An electron and a repulsive charge in a disc with a magnetic field: hypervirial bounds

In effective atomic units, H = ½(−i∇ + A)² + 1/r acts in the 2D continuum region r < 1.5, with ψ = 0 at r = 1.5. The vector potential A_φ = 2r describes a uniform field B = 4. States go as e^(imφ). Use moments of the density to locate E, the second level with m = 1, and its force on the wall at r = R = 1.5, meaning −∂E/∂R at fixed potential. Levels are counted within that sector.

Bounds, including intermediate ones, are rounded outwards (lower ones down, upper ones up). Gaps come from the printed numbers.

Here ½(m/r + A_φ)² = 0.5/r² + 2 + 2r². With r = 1.5x and e = 4.5E, u = √r × (radial function) obeys −u″ + Qu = eu, where Q = (3/4)/x² + 3/x + 9 + (81/4)x². Let ∫u² dx = 1 and w = u′(1)². For g(0) = 0, the commutator with g∂ + ∂g gives ⟨Dg⟩ = g(1)w, where Dg = ½g‴ + 2(e − Q)g′ − Q′g. So
  g = x: w = 2e − 3⟨1/x⟩ − 18 − 81⟨x²⟩
  g = x²: w = 4e⟨x⟩ − (3/2)⟨1/x⟩ − 9 − 36⟨x⟩ − (243/2)⟨x³⟩
  g = x³: w = 6e⟨x²⟩ − 15⟨x⟩ − 54⟨x²⟩ − 162⟨x⁴⟩
  g = x⁴: w = 8e⟨x³⟩ + (15/2)⟨x⟩ − 21⟨x²⟩ − 72⟨x³⟩ − (405/2)⟨x⁵⟩
  g = x⁵: w = 10e⟨x⁴⟩ + 24⟨x²⟩ − 27⟨x³⟩ − 90⟨x⁴⟩ − 243⟨x⁶⟩
  g = x⁶: w = 12e⟨x⁵⟩ + (105/2)⟨x³⟩ − 33⟨x⁴⟩ − 108⟨x⁵⟩ − (567/2)⟨x⁷⟩
  g = x⁷: w = 14e⟨x⁶⟩ + 96⟨x⁴⟩ − 39⟨x⁵⟩ − 126⟨x⁶⟩ − 324⟨x⁸⟩
  g = x⁸: w = 16e⟨x⁷⟩ + (315/2)⟨x⁵⟩ − 45⟨x⁶⟩ − 144⟨x⁷⟩ − (729/2)⟨x⁹⟩
If Dg > 0 inside and g(1) ≤ 0, the two sides have opposite signs, so no level has that e. Dg is linear in e, so checking two energies excludes all between. The windows below are placed knowing the levels, from local-energy bounds.

g = −x² − 9x³ + 235x⁵ − 703x⁶ + 859x⁷ − 488x⁸ + 107x⁹ has g(1) = 0 and
  x·Dg = e(−4x² − 54x³ + 2350x⁵ − 8436x⁶ + 12026x⁷ − 7808x⁸ + 1926x⁹) + 3/2 + 9x + 171x² + 6126x³ − 43131x⁴ + 85971x⁵ − 34437x⁶ − 117699x⁷ + (528231/2)x⁸ − 295650x⁹ + 177876x¹⁰ − 43335x¹¹.
At e = 46 that is 3/2 + 9x − 13x² + 3642x³ − 43131x⁴ + 194071x⁵ − 422493x⁶ + 435497x⁷ − (190105/2)x⁸ − 207054x⁹ + 177876x¹⁰ − 43335x¹¹, which stays above 1.4 on 0 < x < 1, coming closest near x = 0.32.
At e = 53 that is 3/2 + 9x − 41x² + 3264x³ − 43131x⁴ + 210521x⁵ − 481545x⁶ + 519679x⁷ − (299417/2)x⁸ − 193572x⁹ + 177876x¹⁰ − 43335x¹¹, which stays above 0.083 on 0 < x < 1, coming closest near x = 0.84.
This excludes 46 ≤ e ≤ 53.

g = x − 13x² + 137x³ − 904x⁴ + 3071x⁵ − 5592x⁶ + 5579x⁷ − 2886x⁸ + 607x⁹ has g(1) = 0 and
  x·Dg = e(2x − 52x² + 822x³ − 7232x⁴ + 30710x⁵ − 67104x⁶ + 78106x⁷ − 46176x⁸ + 10926x⁹) + 33/2 + 99x − 8367x² + 85209x³ − (619659/2)x⁴ + 421536x⁵ + 114870x⁶ − 1173657x⁷ + 1969959x⁸ − 1905930x⁹ + 1051947x¹⁰ − 245835x¹¹.
At e = 55 that is 33/2 + 209x − 11227x² + 130419x³ − (1415179/2)x⁴ + 2110586x⁵ − 3575850x⁶ + 3122173x⁷ − 569721x⁸ − 1305000x⁹ + 1051947x¹⁰ − 245835x¹¹, which stays above 0.16 on 0 < x < 1, coming closest near x = 0.55.
At e = 66 that is 33/2 + 231x − 11799x² + 139461x³ − (1574283/2)x⁴ + 2448396x⁵ − 4313994x⁶ + 3981339x⁷ − 1077657x⁸ − 1184814x⁹ + 1051947x¹⁰ − 245835x¹¹, which stays above 0.35 on 0 < x < 1, coming closest near x = 0.33.
This excludes 55 ≤ e ≤ 66.

Local-energy bounds show that the second level is the only one between e = 66 and 100, with the next Δ ≈ 55.3 higher. For each degree of g, linear programs extend chains of excluded windows inwards from those two values until the steps become small, each aimed part of the way to the known level and checked exactly. On what is left, any g with g(1) = 1 puts w between the extremes of Dg.
degree | new windows | e ≥ | e ≤ | gap/Δ | w ≥ | w ≤ | seconds
4 | 0 | 66 | 100 | 0.61 | – | – | 0.05
6 | 0 | 66 | 100 | 0.61 | – | – | 0.06
8 | 0 | 66 | 100 | 0.61 | – | – | 0.08
10 | 3 | 68 | 100 | 0.58 | – | – | 0.2
12 | 13 | 71.1 | 74.9 | 0.069 | 89.1 | 96.3 | 0.5
14 | 12 | 72.60 | 73.22 | 0.011 | 91.9 | 93.2 | 0.6
16 | 14 | 72.761 | 72.840 | 0.0014 | 92.22 | 92.40 | 0.8
The best of these give 16.169 ≤ E ≤ 16.187, and the force w/(2R³) = w/6.75 lies between 13.662 and 13.689.

The eigenfunction has e ≈ 72.81, ⟨1/x⟩ ≈ 2.550, ⟨x⟩ ≈ 0.5289 and ⟨x²⟩ ≈ 0.3412 (uncertified), so the first relation reads w ≈ 145.62 − 7.65 − 18.00 − 27.64 ≈ 92.3.